The magnetization curve of a spin-(½, ½, 1) Heisenberg strip with three sites, two squares and one hexagon per cell

Each cell n ∈ ℤ has spins aₙ, bₙ and cₙ of lengths ½, ½ and 1 (ħ = 1), and

H = H₀ − h Sᶻ_total, with H₀ = Σₙ [aₙ·bₙ + 2 (aₙ·cₙ + cₙ·aₙ₊₂ + aₙ·aₙ₊₁) + bₙ·bₙ₊₁].

Bound M, the ground state's Sᶻ per cell, for h ≥ 0.

Bounds on energies, M and h are rounded outwards (lower ones down, upper ones up). Widths come from the printed bounds.

Let e(h) be the ground-state energy per cell. At h = 6, the translates of

K = 0.5 a₂·b₂ + 0.5 a₃·b₃ + 2 a₂·c₂ + 2 c₁·a₃ + 2 a₂·a₃ + b₂·b₃ − 3 aᶻ₂ − 3 aᶻ₃ − 3 bᶻ₂ − 3 bᶻ₃ − 3 cᶻ₁ − 3 cᶻ₂

add up to H. The lowest sectors of K begin at −7.921 for total Sᶻ = 1 (30 states), −9.983 for 2 (17), −10.795 for 3 (6) and −9 for 4 (1). The lowest is a root of 4λ³ + 98λ² + 779λ + 2021. So e(6) ≥ −10.795.

Below, L ≤ e comes in the same way from clusters of up to eight spins, with the best added operator that cancels between translates. These are separate certificates, which are not printed, and L(6) = −10.268 improves on the bound from K. A matrix-product state with ⟨H₀⟩ ≤ ε and magnetization m (both rounded safely) gives e ≤ U = ε − hm, rounded up. Reversing all spins shows that M ≥ 0 for h > 0. A ground state at h is a trial state at h′, so (h′ − h)M ≤ U(h) − L(h′), and the best h′ on each side gives the last column. A cluster certificate proves M = 2 for h > 9.590.

h | ε | m | U | L | proved M
0 | −3.8663 | 0 | −3.8663 | −4.213 | within ±0.62
0.75 | −3.692 | 0.4843 | −4.0552 | −4.368 | 0 to 0.91
1.5 | −3.3508 | 0.7942 | −4.5421 | −4.787 | 0.23 to 1.17
2.25 | −2.9052 | 1.0351 | −5.2341 | −5.419 | 0.59 to 1.32
3 | −2.539 | 1.1768 | −6.0694 | −6.284 | 0.86 to 1.40
3.75 | −2.2345 | 1.2674 | −6.9872 | −7.214 | 1.04 to 1.46
4.5 | −1.8995 | 1.3487 | −7.9686 | −8.206 | 1.13 to 1.54
5.25 | −1.5116 | 1.4283 | −9.0101 | −9.206 | 1.21 to 1.63
6 | −1.0804 | 1.505 | −10.1104 | −10.268 | 1.28 to 1.70
6.75 | −0.6161 | 1.5778 | −11.2662 | −11.449 | 1.37 to 1.75
7.5 | −0.1043 | 1.6496 | −12.4763 | −12.698 | 1.47 to 1.79
8.25 | 0.4985 | 1.7261 | −13.7418 | −13.948 | 1.54 to 1.84
9 | 1.3157 | 1.8206 | −15.0697 | −15.197 | 1.60 to 1.91
9.75 | 3 | 2 | −16.5 | −16.5 | 2

The trial magnetization rises at every step of this grid until it saturates.

At h = 4.5, the rows 2.25 and 6 give (−5.419 + 7.9686)/2.25 ≤ M ≤ (−7.9686 + 10.268)/1.5. That interval depends on the cluster (a run of sites in the order a₁, b₁, c₁, a₂, …) as follows.

best of up to three clusters of each length, by the sum of both L | L(2.25) | L(6) | M(4.5) | width, as a part of saturation | time
b₁…a₃ | −6.234 | −10.795 | 0.77 to 1.89 | 56% | 0.2 s
a₁…a₃ | −5.664 | −10.303 | 1.02 to 1.56 | 27% | 0.4 s
first table (up to 8 spins) | −5.419 | −10.268 | 1.13 to 1.54 | 21% | 4 s

The rounded table can't prove an exactly flat plateau, but it limits how wide one can be. A state of magnetization M has ⟨H₀⟩ ≥ L + hM for every row of the first table. To be a ground state it must lie at or below every trial energy, which is possible only between the fields listed here for chosen values of M.

M | ⟨H₀⟩ ≥ | lowest h | highest h
0 | −4.213 | 0 | (−3.692 + 4.213)/0.4843 ≤ 1.08
1 | −3.169 | (−3.169 + 3.692)/(1 − 0.4843) ≥ 1.01 | (−2.2345 + 3.169)/(1.2674 − 1) ≤ 3.50